Two-sided bounds on the π ionization energies of thiazolo[5,4-d]thiazole

Thiazolo[5,4-d]thiazole, C₄H₂N₂S₂, has the SMILES c1nc2scnc2s1, whose order numbers its heavy atoms. It is held planar, with these (y, z) in Å and their images under (y, z) → (−y, −z): C1 (−0.23, 2.16), N2 (−1.23, 1.31), C3 (−0.69, 0.05), S4 (−1.36, −1.51). Hydrogens lie on the outer bisectors, with C–H = 1.09 Å. Ĥ is the Coulomb Hamiltonian of 10 π electrons (62 more are frozen) in 8 orbitals: π₁² π₂² π₃² π₄² π₅² of Hartree–Fock (RHF) in cc-pVDZ, and the 3 virtual π combinations closest to the STO-3G space. Its rounded integrals define a finite-basis problem, not the continuum one. Energies are in eV, with totals counted from E(RHF) = −1056.576 Eh. The Fock levels are π₁ −16.75 (20% each on C3 and C7), π₂ −14.15 (20% each on C1 and C5), π₃ −12.01 (30% each on S4 and S8), π₄ −9.92 (31% each on S4 and S8), π₅ −8.85 (25% each on C3 and C7), π₆ 4.47 (25% each on C1 and C5), π₇ 6.92 (21% each on C1 and C5) and π₈ 9.03 (30% each on C3 and C7). Percentages are uncertified weights of orbitals on atoms and, below, of vectors in excitations i → a of the RHF determinant (only the largest are listed).

ψ is the lowest of 600 ¹Ag states (in C₂h). Bound the vertical ionization energies I₁ ≤ I₂ ≤ …, counted within each symmetry, to ²Au and ²Bg states of C₄H₂N₂S₂⁺ in the same orbitals, with trial spaces of up to n + 1 holes and n particles (1h, 2h1p, …) and sharp floors under higher levels. Bounds are rounded outwards. Widths are taken from the printed bounds; other table entries, intermediate steps and diagnostics use unrounded values.

As exceptions, the intervals for I + ε and comparisons between bounds come from the printed numbers. In the tables, the Ritz value θ₁ is an upper bound, and so is rounded up.

A converged Temple bound fixes ψ's energy at −2.0611. Counted from there, Ritz values θ_j are upper bounds on I_j. Let W be the Gram matrix of their residuals, with W₁₁ = σ₁². Let β_m be level m + 1, rounded down after an untimed diagonalization and proved by a Cholesky factorization, so that I_(m+1) ≥ β_m. If θ_m < β_m, the eigenvalues of the m×m matrix θ_j δ_jk − W_jk/√((β_m − θ_j)(β_m − θ_k)) are lower bounds on I₁ to I_m (Lehmann; Temple for m = 1).

²Au has 1176 states, beginning with 85% π₅ hole, 83% π₄ hole, 50% π₁ hole and 30% π₄ π₅ → π₇, and β₁ = 9.45, β₂ = 14.48 and β₃ = 16.25. The bare π₅ hole has θ = 8.853 + 2.061, and 22% of its variance is from 2h1p terms; its largest part is 5.4% π₁ π₂ π₅ → π₆ π₇. At 3h2p, θ₁ = 8.933, θ₂ = 9.631, W₁₁ = 5.100, W₂₂ = 6.255 and |W₁₂| = 0.6044. Temple gives I₁ ≥ 8.933 − 5.100/(9.45 − 8.933) ≈ −1.0. For m = 2 the diagonal is 8.933 − 5.100/5.547 = 8.01 and 9.631 − 6.255/4.849 = 8.34, and the coupling 0.6044/√(5.547×4.849) = 0.117, so I₁ ≥ 7.97 and I₂ ≥ 8.37.
space | size | ms | θ₁ | σ₁ | I₁ ≥ (m = 1) | I₁ ≥ (m = 2) | I₁ ≥ (m = 3) | I₂ without β₁ | I₃ without β₂
1h | 3 | 3 | 10.92 | 6.46 | – | −8.24 | – | [−0.61, 11.98] | ≤ 18.82
2h1p | 40 | 3 | 10.24 | 5.72 | – | −0.78 | – | [2.77, 11.17] | ≤ 16.38
3h2p | 236 | 4 | 8.94 | 2.26 | −0.93 | 7.97 | 5.50 | [8.37, 9.64] | [8.71, 14.96]
4h3p | 640 | 28 | 8.85 | 1.51 | 5.10 | 8.39 | 8.50 | [9.10, 9.53] | [12.62, 14.58]
5h4p | 1015 | 100 | 8.794 | 0.365 | 8.590 | 8.770 | 8.775 | [9.434, 9.460] | [14.29, 14.50]
6h5p | 1156 | 160 | 8.7916 | 0.152 | 8.7563 | 8.7874 | 8.7884 | [9.4511, 9.4575] | [14.463, 14.490]
At 6h5p, m = 3 is 11 times as tight as Temple.

²Bg has 1176 states, beginning with 83% π₃ hole, 63% π₂ hole, 62% π₄ π₅ → π₆ and 47% π₅² → π₆, and β₁ = 12.65, β₂ = 14.88 and β₃ = 15.37. The bare π₃ hole has θ = 12.010 + 2.061, and 24% of its variance is from 2h1p terms; its largest part is 6.1% π₂ π₃ π₅ → π₆ π₇. At 3h2p, Temple gives I₁ ≥ 11.447 − 2.812²/(12.65 − 11.447) ≈ 4.87.
space | size | ms | θ₁ | σ₁ | I₁ ≥ (m = 1) | I₁ ≥ (m = 2) | I₁ ≥ (m = 3) | I₂ without β₁
1h | 2 | 2 | 14.08 | 7.25 | – | – | – | ≤ 16.21
2h1p | 40 | 2 | 13.07 | 6.27 | – | −54.78 | – | [−8.20, 14.36]
3h2p | 234 | 4 | 11.45 | 2.81 | 4.87 | 7.71 | – | [9.18, 13.02]
4h3p | 640 | 26 | 11.31 | 1.91 | 8.58 | 10.22 | 2.94 | [11.50, 12.73]
5h4p | 1012 | 110 | 11.220 | 0.505 | 11.041 | 11.150 | 11.152 | [12.54, 12.67]
6h5p | 1156 | 160 | 11.217 | 0.255 | 11.170 | 11.198 | 11.200 | [12.647, 12.661]
At 6h5p, m = 3 is 2.8 times as tight as Temple. At 4h3p, m = 3 is 3.1 times looser than Temple.

The best bounds, including those from β, compare with Koopmans' theorem (ε is the Fock level, as rounded) as follows, for the distinct tabulated levels enclosed to within 2 eV:
state | largest part | I | width/I | Koopmans' −ε | I + ε
1 ²Au | 85% π₅ hole | [8.7884, 8.7916] | 0.036% | 8.85 | [−0.0616, −0.0584]
2 ²Au | 83% π₄ hole | [9.4511, 9.4575] | 0.068% | 9.92 | [−0.4689, −0.4625]
1 ²Bg | 83% π₃ hole | [11.200, 11.217] | 0.15% | 12.01 | [−0.810, −0.793]
2 ²Bg | 63% π₂ hole | [12.65, 12.661] | 0.087% | 14.15 | [−1.500, −1.489]
3 ²Au | 50% π₁ hole | [14.48, 14.490] | 0.069% | – | –